Two-electron density-matrix bounds for 3-silylcyclopropene (C₃H₆Si) with C1–C2 at 1.7 Å, (8e, 8o)

The model geometry is Cs, with these bond lengths in Å: C1–C2 1.29; C1–C3, C2–C3 1.51; Si–C3 1.89; C1–H1, C2–H2 1.06; C3–H3 1.09; Si–H4, Si–H5 1.47; Si–H6 1.46. Angles: C1–C3–Si 122°, H3–C3–Si 115°, H6–Si–C3 109°, H4–Si–C3 110°, H1–C1–C3 144°. Dihedrals: H4–Si–C3–C1 −90°, H1–C1–C3–Si 73°, C1–C3–Si–H6 about 30°, H5–Si–C3–C1 about 150°, H3–C3–Si–H6 180°. From there C1–C2 is set to 1.7 Å, with the other exactly given coordinates fixed. H is the Coulomb Hamiltonian of 8 electrons in the 8 natural orbitals of a ¹A′ CASSCF/6-31G solution, with 15 inner orbitals (11 a′, 4 a″) kept full. This finite model is defined by its integrals in double precision, and its lower bounds say nothing about the continuum.

Orbitals (Cs labels; main atomic weights):
1 (a″), 2 (a′): σ(C1–H1, C2–H2); H1/H2 1s 42%, C1/C2 2p 32%
3 (a′): σ(C1–C2); C1/C2 2p 82%, C1/C2 2s 16%
4 (a′): mixed; C1/C2 2p 95%
5 (a″): mixed; C1/C2 2p 100%
6 (a″): σ*(C1–C2); C1/C2 2p 64%, C1/C2 2s 30%
7 (a′): σ*(C1–H1, C2–H2); H1/H2 1s 56%, C1/C2 2s 24%
8 (a″): σ*(C–C, C–H); H1/H2 1s 51%, C1/C2 2p 35%

The determinant Φ with occupations |22220000⟩ lies at −405.6375 hartree. E is H's lowest singlet eigenvalue, in millihartree (mEh) from there, and −E will be called the correlation energy. How closely does each positivity condition bound E, and what does it forbid?

Energy bounds are rounded outwards (lower ones down, upper ones up). The gaps and percentages that follow come from the printed numbers, and are rounded down where marked ≥.

⟨H⟩ is linear in the one- and two-electron density matrices (the moments), so its minimum under conditions that every state obeys is a lower bound, here certified in interval arithmetic. The minimizing moments are called the optimum. With annihilators a, occupations n = a†a and their total N, ⟨B†B⟩ ≥ 0 for any linear combination B of monomials aa (D), a†a† (Q) or a†a (G). For aaa (T1) or a†aa (T2), the three-electron terms cancel in ⟨B†B + BB†⟩ ≥ 0. The moments are spin-invariant, and obey the sum rules ⟨X(N − 8)⟩ = ⟨XS_z⟩ = 0 for X = 1 or a†a. So the 8 electrons form 10 singlet and 18 triplet pairs, as do the 8 holes. The 580 distinct moments fill blocks of these sizes.
operators | A′ | A″
D, Q, spin 0 | 20 | 16
D, Q, spin 1 | 12 | 16
G, spin 0 | 32 | 32
G, spin 1 | 32 | 32
T1, spin 1/2 | 84 | 84
T1, spin 3/2 | 28 | 28
T2, spin 1/2 | 256 | 256
T2, spin 3/2 | 112 | 112

H couples Φ by V = 156 mEh to a function with occupations |22202000⟩ that lies Δ = 276 above it, so those two alone reach about Δ/2 − √(V² + Δ²/4) = −70. Full CI (900 ¹A′ functions) gives a state Ψ with the leading weights |22220000⟩ 0.811, |22202000⟩ 0.111, |22111100⟩ 0.029, |22020200⟩ 0.018, |22002200⟩ 0.0065, |11220011⟩ 0.0050 and occupations 1.980, 1.980, 1.917, 1.724, 0.276, 0.087, 0.019, 0.016. Ψ proves E ≤ −158.442 and is numerically exact, so a lower bound's gap to that is its own slack. Among cheaper upper bounds, CISD (83 functions) gives −142.1, CISDT (287 functions) gives −142.6 and CISDTQ (613 functions) gives −157.96.

In the ladder, Pauli caps each spin orbital at one electron. An eigenvalue is the least value of a condition's mean square over B with coefficients of norm 1, and the last column has those below −10⁻⁵ of the next two conditions, at each optimum.
conditions | E ≥ | gap | gap over −E | seconds | eigenvalues
D | −5896 | 5737.558 | 3621% | 0.08 | Q −3.0, G −12
D+Pauli | −3655 | 3496.558 | 2207% | 0.1 | Q −1.0, G −5.3
DQ | −1644 | 1485.558 | 938% | 0.1 | G −3.0, T1 −0.50
DG | −184.5 | 26.058 | 16% | 0.2 | Q −0.068, T1 −0.067
DQG | −175.26 | 16.818 | 11% | 0.2 | T1 −0.012, T2 −0.019
DQG+T1 | −163.21 | 4.768 | 3.0% | 0.5 | T2 −0.0050
DQG+T2 | −159.482 | 1.040 | 0.66% | 3.2 | T1 −0.00005
DQG+T1+T2 | −159.469 | 1.027 | 0.65% | 3.8 | –

D alone lets orbital 1 [σ(C1–H1, C2–H2)] hold 3.89 electrons, and Pauli closes 39% of the D gap.

The D+Pauli optimum violates Q, for example on orbital 3 [σ(C1–C2)]. For B = a†₃↑a†₃↓, B†B = (1−n₃↑)(1−n₃↓) = 1 − n₃↑ − n₃↓ + n₃↑n₃↓ has the mean 0.026 in Ψ, but −0.851 in that optimum. In all, Q closes 58% of the D+Pauli gap. Imposing this inequality alone gives E ≥ −3606, or 2.4% of the gain from Q.

The DQ optimum violates G, for example on orbitals 1, 2 [σ(C1–H1, C2–H2)] and 4, 5 [mixed]. Take B₁ = a†₂↓a₄↓ and B₂ = a†₁↑a₅↑.
rounded mean of | Ψ | DQ
B₁†B₁ = (1−n₂↓)n₄↓ = n₄↓ − n₂↓n₄↓ | 0.008 | −0.053
B₂†B₂ = (1−n₁↑)n₅↑ = n₅↑ − n₁↑n₅↑ | 0.002 | −0.076
B₁†B₂ = a†₄↓a₂↓a†₁↑a₅↑ = −a†₁↑a†₄↓a₅↑a₂↓ | 0.000 | 0.654
The last column's −0.076 for B₂ is already impossible, and the cross term makes it worse. For B = B₁ − B₂, ⟨B†B⟩ = −0.053 − 0.076 − 2×0.654 = −1.437, against 0.010 in Ψ. In all, G closes 99% of the DQ gap. Imposing this 2×2 block alone gives E ≥ −1642, or 0.1% of the gain from G. All of G on these 4 orbitals gives E ≥ −1609, or 2.4% of that gain.

The DG optimum violates Q, for example on orbitals 1 [σ(C1–H1, C2–H2)] and 4, 5 [mixed]. Take B₁ = a†₅↑a†₅↓, B₂ = a†₄↑a†₄↓ and B₃ = a†₁↑a†₁↓.
rounded mean of | Ψ | DG
B₁†B₁ = (1−n₅↑)(1−n₅↓) = 1 − n₅↑ − n₅↓ + n₅↑n₅↓ | 0.844 | 0.853
B₂†B₂ = (1−n₄↑)(1−n₄↓) = 1 − n₄↑ − n₄↓ + n₄↑n₄↓ | 0.120 | 0.132
B₃†B₃ = (1−n₁↑)(1−n₁↓) = 1 − n₁↑ − n₁↓ + n₁↑n₁↓ | 0.004 | 0.009
B₁†B₂ = a₅↓a₅↑a†₄↑a†₄↓ = a†₄↑a†₄↓a₅↓a₅↑ | −0.316 | −0.319
B₁†B₃ = a₅↓a₅↑a†₁↑a†₁↓ = a†₁↑a†₁↓a₅↓a₅↑ | −0.014 | −0.075
B₂†B₃ = a₄↓a₄↑a†₁↑a†₁↓ = a†₁↑a†₁↓a₄↓a₄↑ | 0.006 | −0.006
For B = B₁ + 2B₂ + 2B₃, the last column gives ⟨B†B⟩ = 0.853 + 4×0.132 + 4×0.009 − 4×0.319 − 4×0.075 − 8×0.006 = −0.207, against 0.068 in Ψ. In all, Q closes 35% of the DG gap. Imposing this 3×3 block alone gives E ≥ −184.1, or 4.3% of the gain from Q. All of Q on these 3 orbitals gives E ≥ −184.1, or 4.3% of that gain.

The DQG optimum violates T1, for example on orbitals 1 [σ(C1–H1, C2–H2)], 3 [σ(C1–C2)] and 6 [σ*(C1–C2)]. Take B₁ = a₃↑a₁↓a₁↑ and B₂ = a₆↓a₆↑a₃↑ (braces are anticommutators).
rounded mean of | Ψ | DQG
{B₁†, B₁} = n₁↑n₁↓n₃↑ + (1−n₁↑)(1−n₁↓)(1−n₃↑) = 1 − n₁↑ − n₁↓ − n₃↑ + n₁↑n₁↓ + n₁↑n₃↑ + n₁↓n₃↑ | 0.9445 | 0.9476
{B₂†, B₂} = n₃↑n₆↑n₆↓ + (1−n₃↑)(1−n₆↑)(1−n₆↓) | 0.0020 | −0.0001
{B₁†, B₂} = [n₃↑ + (1−n₃↑)]a†₁↑a†₁↓a₆↓a₆↑ = a†₁↑a†₁↓a₆↓a₆↑ | −0.0206 | −0.0478
The last column's −0.0001 for B₂ is already impossible, and the cross term makes it worse. For B = B₁ + 13B₂, ⟨B†B + BB†⟩ = 0.9476 − 169×0.0001 − 26×0.0478 = −0.3121, against 0.7469 in Ψ. In all, T1 closes 72% of the DQG gap. Imposing this 2×2 block alone gives E ≥ −175.09, or 1.4% of the gain from T1. All of T1 on these 3 orbitals gives E ≥ −175.08, or 1.5% of that gain.

The DQG optimum violates T2, for example on orbitals 3 [σ(C1–C2)], 4, 5 [mixed] and 6 [σ*(C1–C2)]. Take B₁ = a†₃↓a₄↓a₄↑ and B₂ = a†₆↓a₅↑a₄↓.
rounded mean of | Ψ | DQG
{B₁†, B₁} = (1−n₃↓)n₄↑n₄↓ + n₃↓(1−n₄↑)(1−n₄↓) = n₃↓ − n₃↓n₄↑ − n₃↓n₄↓ + n₄↑n₄↓ | 0.133 | 0.142
{B₂†, B₂} = n₄↓n₅↑(1−n₆↓) + (1−n₄↓)(1−n₅↑)n₆↓ | 0.004 | −0.001
{B₁†, B₂} = −[n₄↓ + (1−n₄↓)]a†₄↑a†₆↓a₅↑a₃↓ = −a†₄↑a†₆↓a₅↑a₃↓ | 0.012 | 0.020
The last column's −0.001 for B₂ is already impossible, and the cross term makes it worse. For B = B₁ − 5B₂, ⟨B†B + BB†⟩ = 0.142 − 25×0.001 − 10×0.020 = −0.083, against 0.113 in Ψ. In all, T2 closes 94% of the DQG gap. Imposing this 2×2 block alone gives E ≥ −175.08, or 1.1% of the gain from T2. All of T2 on these 4 orbitals gives E ≥ −173.42, or 12% of that gain.

The DQG+T1 optimum violates T2, for example on orbitals 3 [σ(C1–C2)], 5 [mixed], 6 [σ*(C1–C2)], 7 [σ*(C1–H1, C2–H2)] and 8 [σ*(C–C, C–H)]. Take B₁ = a†₃↓a₆↑a₃↑, B₂ = a†₅↓a₆↑a₅↑, B₃ = a†₇↓a₇↑a₆↑ and B₄ = a†₈↓a₈↑a₆↑.
rounded mean of | Ψ | DQG+T1
{B₁†, B₁} = n₃↑(1−n₃↓)n₆↑ + (1−n₃↑)n₃↓(1−n₆↑) = n₃↓ − n₃↑n₃↓ + n₃↑n₆↑ − n₃↓n₆↑ | 0.01075 | 0.00947
{B₂†, B₂} = n₅↑(1−n₅↓)n₆↑ + (1−n₅↑)n₅↓(1−n₆↑) | 0.00435 | 0.00551
{B₃†, B₃} = n₆↑n₇↑(1−n₇↓) + (1−n₆↑)(1−n₇↑)n₇↓ | 0.00468 | 0.00424
{B₄†, B₄} = n₆↑n₈↑(1−n₈↓) + (1−n₆↑)(1−n₈↑)n₈↓ | 0.00445 | 0.00391
{B₁†, B₂} = [n₆↑ + (1−n₆↑)]a†₃↑a†₅↓a₅↑a₃↓ = a†₃↑a†₅↓a₅↑a₃↓ | 0.00343 | 0.00512
{B₁†, B₃} = −[n₆↑ + (1−n₆↑)]a†₃↑a†₇↓a₇↑a₃↓ = −a†₃↑a†₇↓a₇↑a₃↓ | −0.00014 | −0.00026
{B₁†, B₄} = −[n₆↑ + (1−n₆↑)]a†₃↑a†₈↓a₈↑a₃↓ = −a†₃↑a†₈↓a₈↑a₃↓ | −0.00006 | −0.00032
{B₂†, B₃} = −[n₆↑ + (1−n₆↑)]a†₅↑a†₇↓a₇↑a₅↓ = −a†₅↑a†₇↓a₇↑a₅↓ | 0.00125 | 0.00158
{B₂†, B₄} = −[n₆↑ + (1−n₆↑)]a†₅↑a†₈↓a₈↑a₅↓ = −a†₅↑a†₈↓a₈↑a₅↓ | 0.00100 | 0.00159
{B₃†, B₄} = [n₆↑ + (1−n₆↑)]a†₇↑a†₈↓a₈↑a₇↓ = a†₇↑a†₈↓a₈↑a₇↓ | −0.00319 | −0.00291
For B = B₁ − 2B₂ + 2B₃ + 2B₄, the last column gives ⟨B†B + BB†⟩ = 0.00947 + 4×0.00551 + 4×0.00424 + 4×0.00391 − 4×0.00512 − 4×0.00026 − 4×0.00032 − 8×0.00158 − 8×0.00159 − 8×0.00291 = −0.00733, against 0.00663 in Ψ. In all, T2 closes 78% of the DQG+T1 gap. Imposing this 4×4 block alone gives E ≥ −163.14, or 1.9% of the gain from T2. All of T2 on these 5 orbitals gives E ≥ −163.10, or 2.9% of that gain.

The optima's moments, here and above, are uncertified. In this selection, n with no arrow counts both spins, and S is an orbital's spin.
rounded mean of | Ψ | DQG+T1+T2 | DQG+T1 | DQG | DQ
n₁ | 1.980 | 1.980 | 1.979 | 1.975 | 1.000
n₂ | 1.980 | 1.980 | 1.977 | 1.975 | 1.000
n₃ | 1.917 | 1.914 | 1.911 | 1.911 | 1.000
n₄ | 1.724 | 1.727 | 1.731 | 1.712 | 1.000
n₅ | 0.276 | 0.273 | 0.271 | 0.284 | 1.000
n₆ | 0.087 | 0.091 | 0.094 | 0.098 | 1.000
n₇ | 0.019 | 0.019 | 0.020 | 0.025 | 1.000
n₈ | 0.016 | 0.017 | 0.016 | 0.020 | 1.000
a†₅↑a†₅↓a₄↓a₄↑ | −0.316 | −0.314 | −0.312 | −0.321 | 0.000
a†₆↑a†₆↓a₃↓a₃↑ | −0.150 | −0.153 | −0.153 | −0.165 | 0.000
a†₇↑a†₇↓a₂↓a₂↑ | −0.044 | −0.044 | −0.049 | −0.049 | 0.000
S₃·S₄ | −0.020 | −0.021 | −0.021 | −0.024 | 0.085
S₅·S₆ | −0.020 | −0.020 | −0.020 | −0.021 | 0.096

So −159.469 ≤ E ≤ −158.442. CISD provably holds at least 142.1/175.26 ≥ 81.0% of the correlation energy by DQG, and 142.1/159.469 ≥ 89.1% by DQG+T1+T2.